Density-matrix bounds for H₃SiPH⁻ as Si–P–H4 bends, (6e, 6o)

The model geometry is Cs, with these bond lengths in Å: Si–P 2.18; Si–H1 1.51; Si–H2, Si–H3 1.53; P–H4 1.44. Angles: H1–Si–P 110°, H2–Si–P 121°, H4–P–Si 92°. Dihedrals: H2–Si–P–H4 −62°, H1–Si–P–H4 180°. From there the angle Si–P–H4 is set to θ = 75°, 90°, 105°, 120°, 135°, 150°, 165° and 180°, the two arms turning rigidly. At each point H is the Coulomb Hamiltonian of 6 electrons in the 6 natural orbitals of a ¹A′ CASSCF/def2-SVP solution, with 14 inner orbitals (10 a′, 4 a″) kept full. This finite model is defined by its integrals in double precision, and its lower bounds say nothing about the continuum.

Orbitals at 90° (Cs labels; main atomic weights; outer means beyond the valence shells):
1 (a′): σ(Si–H1, P–H4); H1 1s 26%, P 3p 18%, P 3s 15%
2 (a′): σ(Si–H1); H1 1s 30%, Si 3p 27%, P 3p 23%
3 (a′): σ(P–H4); P 3p 56%, H4 1s 33%
4 (a′): σ*(P–H4); P 3p 44%, H4 1s 35%
5 (a′): σ*(Si–H1); H1 1s 37%, Si 3p 33%
6 (a′): partly outer

E(θ) is H's lowest singlet eigenvalue, in millihartree (mEh) from −631.786 hartree. The correlation energy will mean its depth below the restricted Hartree–Fock solution of H that is reached from Φ, the closed-shell determinant of these orbitals with most weight in that state. How do the lower bounds hold up along this path, and do MP2 or coupled cluster fall below them?

Energy bounds are rounded outwards (lower ones down, upper ones up), and MP2, CCSD and CCSD(T) energies towards E. The bounds' gaps, and the percentages that follow, come from the printed numbers.

⟨H⟩ is linear in the one- and two-electron density matrices (the moments), so its minimum under conditions that every state obeys is a lower bound, here certified in interval arithmetic. The minimizing moments are called the optimum. With annihilators a, occupations n = a†a and their total N, ⟨B†B⟩ ≥ 0 for any linear combination B of monomials aa (D), a†a† (Q) or a†a (G). For aaa (T1) or a†aa (T2), the three-electron terms cancel in ⟨B†B + BB†⟩ ≥ 0. The moments are spin-invariant, and obey the sum rules ⟨X(N − 6)⟩ = ⟨XS_z⟩ = 0 for X = 1 or a†a.

Full CI gives the trial state Ψ (¹A′), which is numerically exact, so the gaps below are the lower bounds' own slack.
θ | natural occupations | weight of Φ | correlation energy | E ≤
75° | 1.98 1.98 1.97 0.03 0.02 0.02 | 0.97 | 41.1 | −32.828
90° | 1.98 1.98 1.97 0.03 0.02 0.02 | 0.97 | 39.0 | −39.191
105° | 1.98 1.98 1.98 0.03 0.02 0.01 | 0.97 | 38.2 | −36.212
120° | 1.98 1.98 1.98 0.03 0.02 0.01 | 0.97 | 38.8 | −24.998
135° | 1.98 1.98 1.97 0.03 0.02 0.01 | 0.97 | 40.4 | −6.614
150° | 1.98 1.98 1.97 0.04 0.02 0.01 | 0.96 | 42.7 | 16.801
165° | 1.98 1.97 1.97 0.05 0.02 0.01 | 0.96 | 44.4 | 41.081
180° | 1.98 1.97 1.97 0.05 0.02 0.01 | 0.96 | 43.1 | 58.109

Lower bounds, with each gap as a share of the correlation energy:
θ | DQ | DQG | DQG+T1 | DQG+T1+T2
75° | −94.9 (151%) | −35.71 (7.0%) | −33.189 (0.88%) | −32.853 (0.061%)
90° | −80.3 (105%) | −41.49 (5.9%) | −39.440 (0.64%) | −39.203 (0.031%)
105° | −67.1 (81%) | −37.800 (4.2%) | −36.476 (0.69%) | −36.219 (0.018%)
120° | −57.3 (83%) | −26.721 (4.4%) | −25.204 (0.53%) | −25.007 (0.023%)
135° | −39.5 (81%) | −8.226 (4.0%) | −6.835 (0.55%) | −6.624 (0.025%)
150° | −16.6 (78%) | 15.189 (3.8%) | 16.551 (0.59%) | 16.791 (0.023%)
165° | 7.3 (76%) | 39.346 (3.9%) | 40.775 (0.69%) | 41.069 (0.027%)
180° | 24.5 (78%) | 56.204 (4.4%) | 57.793 (0.73%) | 58.100 (0.021%)
mean seconds | 0.09 | 0.2 | 0.3 | 1.6

Next is the DQG optimum, uncertified. An eigenvalue is the least value of a condition's mean square over B with coefficients of norm 1 (– if above −10⁻⁵).
θ | DQG gap | largest difference from Ψ's occupations | T1 eigenvalue | T2 eigenvalue | gap closed by T1
75° | 2.882 | 0.0026 | −0.0042 | −0.0061 | 87%
90° | 2.299 | 0.0027 | −0.0034 | −0.0049 | 89%
105° | 1.588 | 0.0019 | −0.0028 | −0.0042 | 83%
120° | 1.723 | 0.0021 | −0.0021 | −0.0038 | 88%
135° | 1.612 | 0.0016 | −0.0022 | −0.0041 | 86%
150° | 1.612 | 0.0021 | −0.0023 | −0.0038 | 84%
165° | 1.735 | 0.0028 | −0.0025 | −0.0040 | 82%
180° | 1.905 | 0.0029 | −0.0026 | −0.0037 | 83%

At 75°, where the DQG gap is largest in mEh, Ψ has the leading weights |222000⟩ 0.966, |220200⟩ 0.0078, |112011⟩ 0.0033 (digits are occupations of that point's natural orbitals, in order). The DQG optimum violates T1, for example on orbitals 1 [σ(Si–H1)], 2 [σ(Si–P, Si–H, P–H)], 5 [σ*(Si–H1)] and 6 [σ*(Si–P, Si–H1)]. Take B₁ = a₆↑a₂↑a₁↑ and B₂ = a₅↑a₂↑a₁↑ (braces are anticommutators).
rounded mean of | Ψ | DQG
{B₁†, B₁} = n₁↑n₂↑n₆↑ + (1−n₁↑)(1−n₂↑)(1−n₆↑) = 1 − n₁↑ − n₂↑ − n₆↑ + n₁↑n₂↑ + n₁↑n₆↑ + n₂↑n₆↑ | 0.00309 | 0.00360
{B₂†, B₂} = n₁↑n₂↑n₅↑ + (1−n₁↑)(1−n₂↑)(1−n₅↑) | 0.00215 | 0.00152
{B₁†, B₂} = [n₁↑n₂↑ − (1−n₁↑)(1−n₂↑)]a†₆↑a₅↑ = −(1 − n₁↑ − n₂↑)a†₆↑a₅↑ | 0.00244 | 0.00293
In the last column the cross term's size exceeds the Cauchy–Schwarz limit √(0.00360×0.00152) = 0.00234. For B = B₁ − B₂, ⟨B†B + BB†⟩ = 0.00360 + 0.00152 − 2×0.00293 = −0.00074, against 0.00036 in Ψ. Alone, this 2×2 block gives E ≥ −35.67, closing 1.4% of the gap.

That optimum also violates T2, for example on orbitals 3 [σ(P–H4)], 5 [σ*(Si–H1)] and 6 [σ*(Si–P, Si–H1)]. Take B₁ = a†₅↓a₆↑a₅↑ and B₂ = a†₃↓a₅↑a₃↑.
rounded mean of | Ψ | DQG
{B₁†, B₁} = n₅↑(1−n₅↓)n₆↑ + (1−n₅↑)n₅↓(1−n₆↑) = n₅↓ − n₅↑n₅↓ + n₅↑n₆↑ − n₅↓n₆↑ | 0.00167 | 0.00205
{B₂†, B₂} = n₃↑(1−n₃↓)n₅↑ + (1−n₃↑)n₃↓(1−n₅↑) | 0.00254 | 0.00178
{B₁†, B₂} = −[n₅↑ + (1−n₅↑)]a†₃↓a†₆↑a₅↓a₃↑ = −a†₃↓a†₆↑a₅↓a₃↑ | 0.00148 | 0.00214
In the last column the cross term's size exceeds the Cauchy–Schwarz limit √(0.00205×0.00178) = 0.00191. For B = B₁ − B₂, ⟨B†B + BB†⟩ = 0.00205 + 0.00178 − 2×0.00214 = −0.00045, against 0.00125 in Ψ. Alone, this 2×2 block gains next to nothing.

At 90°, Ψ has the leading weights |222000⟩ 0.969, |220200⟩ 0.0068, |112020⟩ 0.0035. The DQG optimum violates T1, for example on orbitals 1 [σ(Si–H1, P–H4)], 2 [σ(Si–H1)], 3 [σ(P–H4)], 4 [σ*(P–H4)] and 5 [σ*(Si–H1)]. Take B₁ = a₄↑a₃↓a₂↑ and B₂ = a₅↓a₂↑a₁↑.
rounded mean of | Ψ | DQG
{B₁†, B₁} = n₂↑n₃↓n₄↑ + (1−n₂↑)(1−n₃↓)(1−n₄↑) = 1 − n₂↑ − n₃↓ − n₄↑ + n₂↑n₃↓ + n₂↑n₄↑ + n₃↓n₄↑ | 0.0034 | 0.0014
{B₂†, B₂} = n₁↑n₂↑n₅↓ + (1−n₁↑)(1−n₂↑)(1−n₅↓) | 0.0006 | 0.0001
{B₁†, B₂} = −[n₂↑ + (1−n₂↑)]a†₃↓a†₄↑a₅↓a₁↑ = −a†₃↓a†₄↑a₅↓a₁↑ | −0.0005 | −0.0013
In the last column the cross term's size exceeds the Cauchy–Schwarz limit √(0.0014×0.0001) = 0.0004. For B = B₁ + B₂, ⟨B†B + BB†⟩ = 0.0014 + 0.0001 − 2×0.0013 = −0.0011, against 0.0030 in Ψ. Alone, this 2×2 block gains next to nothing.

That optimum also violates T2, for example on orbitals 1 [σ(Si–H1, P–H4)], 3 [σ(P–H4)], 4 [σ*(P–H4)] and 5 [σ*(Si–H1)]. Take B₁ = a†₃↓a₅↑a₁↑ and B₂ = a†₅↓a₅↑a₄↑.
rounded mean of | Ψ | DQG
{B₁†, B₁} = n₁↑(1−n₃↓)n₅↑ + (1−n₁↑)n₃↓(1−n₅↑) = n₃↓ − n₁↑n₃↓ + n₁↑n₅↑ − n₃↓n₅↑ | 0.0030 | 0.0017
{B₂†, B₂} = n₄↑n₅↑(1−n₅↓) + (1−n₄↑)(1−n₅↑)n₅↓ | 0.0003 | 0.0003
{B₁†, B₂} = [n₅↑ + (1−n₅↑)]a†₁↑a†₅↓a₄↑a₃↓ = a†₁↑a†₅↓a₄↑a₃↓ | 0.0005 | 0.0013
In the last column the cross term's size exceeds the Cauchy–Schwarz limit √(0.0017×0.0003) = 0.0007. For B = B₁ − 2B₂, ⟨B†B + BB†⟩ = 0.0017 + 4×0.0003 − 4×0.0013 = −0.0023, against 0.0022 in Ψ. Alone, this 2×2 block gains next to nothing.

At 180°, Ψ has the leading weights |222000⟩ 0.961, |220200⟩ 0.011, |022020⟩ 0.0076. The DQG optimum violates T1, for example on orbitals 1 [σ(Si–H1)], 2 [σ(P–H4)] and 5 [σ*(Si–H1)]. For B = a₅↑a₂↑a₁↑, {B†, B} = n₁↑n₂↑n₅↑ + (1−n₁↑)(1−n₂↑)(1−n₅↑) = 1 − n₁↑ − n₂↑ − n₅↑ + n₁↑n₂↑ + n₁↑n₅↑ + n₂↑n₅↑ has the mean 0.0002 in Ψ, but −0.0005 in that optimum. Alone, this inequality, the better of two tried, gives E ≥ 56.244, closing 2.1% of the gap.

MP2, CCSD (iterated from the CISD amplitudes) and CCSD(T) are floating-point values for the same H, on the restricted Hartree–Fock solution that Φ relaxes to.
θ | HOMO–LUMO gap (hartree) | MP2 | CCSD | CCSD(T)
75° | 0.68 | −20.4 | −32.700 | −32.776
90° | 0.69 | −26.3 | −39.129 | −39.169
105° | 0.67 | −22.8 | −36.171 | −36.199
120° | 0.83 | −11.4 | −24.952 | −24.984
135° | 0.77 | 7.8 | −6.556 | −6.596
150° | 0.71 | 32.3 | 16.875 | 16.824
165° | 0.64 | 57.4 | 41.173 | 41.111
180° | 0.58 | 73.7 | 58.198 | 58.143
All the values shown lie above the upper bounds, and so above E.

One point's lower bound and another's upper bound enclose E(180°) − E(90°), which the trial energies put at 97.3.
conditions | at least | at most | width over that
DQG | 56.204 − (−39.191) = 95.395 | 58.109 − (−41.49) = 99.599 | 4.3%
DQG+T1 | 57.793 − (−39.191) = 96.984 | 58.109 − (−39.440) = 97.549 | 0.58%
DQG+T1+T2 | 58.100 − (−39.191) = 97.291 | 58.109 − (−39.203) = 97.312 | 0.022%
DQG proves that 90° is the lowest of these points in this orbital space, whereas DQ cannot rule out 75°, 105°, 120° or 135°.